Entropy of a four-colour plaquette model on the square lattice

Each site of the infinite square lattice has one of the colours a, b, c, d. Counting the distinct colours in it, each 2×2 block has Boltzmann weight 1 with two colours or three colours; and is otherwise forbidden. Bound κ = lim Z^(1/N), where Z sums these weights on a rectangle of N sites with free boundaries. The entropy per site is ln κ.

Bounds are rounded outwards (lower ones down, upper ones up). Gaps and percentages come from the printed numbers.

Let λₙ and μₙ be the growth factors of Z per row on an open strip and on a cylinder, with rows of n sites. Building Z column by column instead uses a matrix S that is symmetric, because the weights are mirror symmetric. Rayleigh's principle for S, with half of a strip as trial vector, gives κ^(n−m) ≥ λₙ/λₘ for odd m < n, and tr Sⁿ gives κⁿ ≤ μₙ for even n (Calkin–Wilf).

Each growth factor is the top eigenvalue of a transfer matrix T. Rows equivalent under spatial symmetry or any permutation of the states form one class. Entry (i, j) sums the weights of all rows of class j that can follow one of class i. Rows that are forbidden, or that nothing can follow, are left out.

Strip of 1, on a alone: λ₁ = 4.
Strip of 2, on aa, ab: T = [3 12; 4 10], so λ₂ = (13 + √241)/2 ≈ 14.262. Closing it changes nothing, so μ₂ = λ₂.
Strip of 3, on aaa, aab, aba, abc: T = [3 18 12 24; 3 19 10 20; 4 20 10 16; 4 20 8 17] maps (59, 54, 52, 51) to (2997, 2743, 2652, 2599), so 2743/54 ≤ λ₃ ≤ 2652/52. Numerically, λ₃ ≈ 50.891.
Cylinder of 3, on aaa, aab, abc: T = [3 27 24; 3 27 16; 4 24 15] has the characteristic factor x³ − 45x² − 30x + 288, so μ₃ ≈ 45.520.
Strip of 4, on aaaa, aaab, aaba, aabb, aabc, abab, abac, abba, abbc, abca, abcd: T = [3 18 18 6 36 12 48 9 18 24 24; 3 16 19 9 40 10 40 7 14 20 20; 3 19 17 7 32 10 36 10 20 16 16; 2 18 14 5 28 10 40 12 24 20 20; 3 20 16 7 31 8 33 10 20 17 17; 4 20 20 10 32 10 32 10 16 12 12; 4 20 18 10 33 8 30 8 17 14 13; 3 14 20 12 40 10 32 7 10 16 16; 3 14 20 12 40 8 34 5 11 17 16; 4 20 16 10 34 6 28 8 17 15 14; 4 20 16 10 34 6 26 8 16 14 17] maps (55, 51, 48, 49, 47, 46, 45, 46, 46, 44, 44) to (9999, 9200, 8665, 8937, 8482, 8346, 8201, 8397, 8393, 8058, 8010), so 9200/51 ≤ λ₄ ≤ 8058/44. Numerically, λ₄ ≈ 181.58.
Cylinder of 4, on aaaa, aaab, aabb, aabc, abab, abac, abcd: T = [3 36 12 72 12 48 24; 3 33 14 64 10 36 16; 2 28 17 60 10 32 16; 3 32 15 60 6 28 14; 4 40 20 48 10 32 8; 4 36 16 56 8 27 10; 4 32 16 56 4 20 17] maps (39, 33, 31, 30, 31, 30, 28) to (6321, 5398, 5047, 4856, 5030, 4858, 4588), so 4856/30 ≤ μ₄ ≤ 4588/28. Numerically, μ₄ ≈ 162.52.

Each eigenvalue lies between a Rayleigh quotient and the largest ratio (Tv)ᵢ/vᵢ of a positive vector (Collatz–Wielandt), and what follows uses those enclosures unrounded, or the exact values. The table takes the best m, and gives the least gap so far in ln κ over the entropy, Δ ≈ 1.27 per site. The time at n = 5 includes finding μ₅.
n | m | κ ≥ | κ ≤ | gap/Δ | time
2 | 1 | 3.5655 | 3.7766 | 4.5% | <0.01 s
3 | 1 | 3.5668 | – | 4.5% | <0.01 s
4 | 3 | 3.5680 | 3.5705 | 0.055% | <0.01 s
5 | 3 | 3.5681 | – | 0.053% | 0.03 s
6 | 5 | 3.568109 | 3.568153 | 0.00097% | 0.1 s
7 | 5 | 3.568109 | – | 0.00097% | 0.09 s
8 | 7 | 3.56810990 | 3.56811089 | 2.2×10⁻⁵% | 2 s
9 | 7 | 3.56810990 | – | 2.2×10⁻⁵% | 2 s

Parity matters here: λ₃/λ₂ = 3.56826 exceeds κ.

Altogether 3.56810990 ≤ κ ≤ 3.56811089, so 1.27203601 ≤ ln κ ≤ 1.27203630. Averaging each interaction independently, like Pauling, gives κ ≈ 4 × 57/64 = 3.5625, whose logarithm lies 0.12% of Δ below the lower bound.